Stark shift of 1,1-difluoropropene at 10 kV/cm

Treat 1,1-difluoropropene (SMILES CC=C(F)F) as a rigid rotor with principal axes a, b and c, ignoring nuclear spin. Its calculated dipole (B3LYP/def2-SVPD) is 1.67 D along the a axis and 0.61 D along the b axis. With no angular momentum about the field, a state is a function of the field's direction n = (x, y, z) in the frame (a, b, c). In GHz, with its rounded rotational constants, a coupling of 0.5034 per D·kV/cm and L = −i n×∇ on the unit sphere,

H = 10.1 L_x² + 3.71 L_y² + 2.76 L_z² − 8.41x − 3.07y.

Bound its lowest eigenvalue E, and how well 10 kV/cm orients the dipole. All claims are about this model, not about experiment.

Bounds, including derived ones and any figure marked "at least", are rounded outwards (lower ones down, upper ones up), and the field term's minimum is rounded down. Gaps and percentages come from the printed bounds.

The field term alone gives E ≥ −8.95283. To use the kinetic energy, take Barta's bound E ≥ min Hψ/ψ with ψ = exp(k·n). The linear part of this local energy is (6.47k_x − 8.41)x + (12.86k_y − 3.07)y, when k_z = 0, and the rest is −10.1(n×k)_x² − 3.71(n×k)_y² − 2.76(n×k)_z². Cancelling the linear part, with k ≈ (1.3, 0.239, 0), proves E ≥ −6.85. The better choice k = (0.8, 0.18, 0) has

Hψ/ψ ≈ −3.234x − 0.7552y − 0.0894x² + 0.7949xy − 1.7664y² − 2.7016z².

Add 2.702(x² + y² + z² − 1), which is zero, and complete the squares:

2.613(x + 0.1521y − 0.6189)² + 0.8751(y − 0.1504)² + 0.00036z² − 3.7226.

Done in exact fractions, this gives E ≥ −3.723.

From above, k = (1, 0.2, 0) has |⟨n⟩| = coth 2|k| − 1/(2|k|) = 0.544134, with |k| = 1.01980, and energy (0.544134/1.01980)(3.235·1² + 6.43·0.2² − 8.41·1 − 3.07·0.2). Hence E ≤ −2.951.

For a convergent ladder, keep the spherical harmonics up to J, and within the rest replace the field term by its minimum, about −8.95283. That lowers H and leaves only shell J + 1 coupled; higher shells lie above 2.76(J + 2)(J + 3) − 8.95283. At J = 0 the coupled levels solve E = −8.41²/[3(−2.483 − E)] − 3.07²/[3(3.907 − E)], the rest of shell 1 lies at 4.857, and the bound is the least of all these.

J | lower | Ritz (upper) | gap/|E| | time
0 | −6.4 | 0 | 215% | 5 ms
1 | −3.12 | −2.75 | 12% | 5 ms
2 | −2.9788 | −2.9727 | 0.20% | 6 ms
3 | −2.977495 | −2.977456 | 0.0013% | 6 ms
4 | −2.9774894 | −2.9774892 | 6.7×10⁻⁶% | 7 ms

So the exponentials miss E by 25% from below and 0.89% from above, and the ladder passes them at J = 1 and J = 2. Second-order perturbation theory, −(8.41²/6.47 + 3.07²/12.86)/3 = −3.888, is too low by at least 0.91. Harmonic libration about the field, with quanta 7.030 and 8.938, gives half their sum less 8.95283, or −0.969, too high by at least 2.0. Taken alone, the dipole along a gives [−2.8047, −2.8046] and the dipole along b gives [−0.24121, −0.24120]; their sum is too low by at least 0.068.

E is concave in the field, and its slope against the relative field is −√(8.41² + 3.07²)⟨cos⟩, for the angle between dipole and field. At 9.9 and 10.1 kV/cm it is at least −2.92885 and −3.02635, against at most −2.97748 midway. So (−2.92885 + 2.97748)/0.01 ≤ √(8.41² + 3.07²)⟨cos⟩ ≤ (−2.97748 + 3.02635)/0.01, and for 1,1-difluoropropene ⟨cos⟩ lies in [0.5431, 0.5459]. The last Ritz state has ⟨n⟩ = (0.539, 0.112, 0), uncertified, for a dipole along (0.939, 0.343, 0). The next eigenvalue of this H, 6.47 above E without a field, lies in [7.520930, 7.520934] by the last row's matrices, which is 10.4984 to 10.4985 above it.

Gaps and ratios use the printed bounds unless stated. Intermediate decimals and uncertified values are each rounded from full precision. The comparisons with E use the table's best bounds, which are tighter than the worked exponentials'.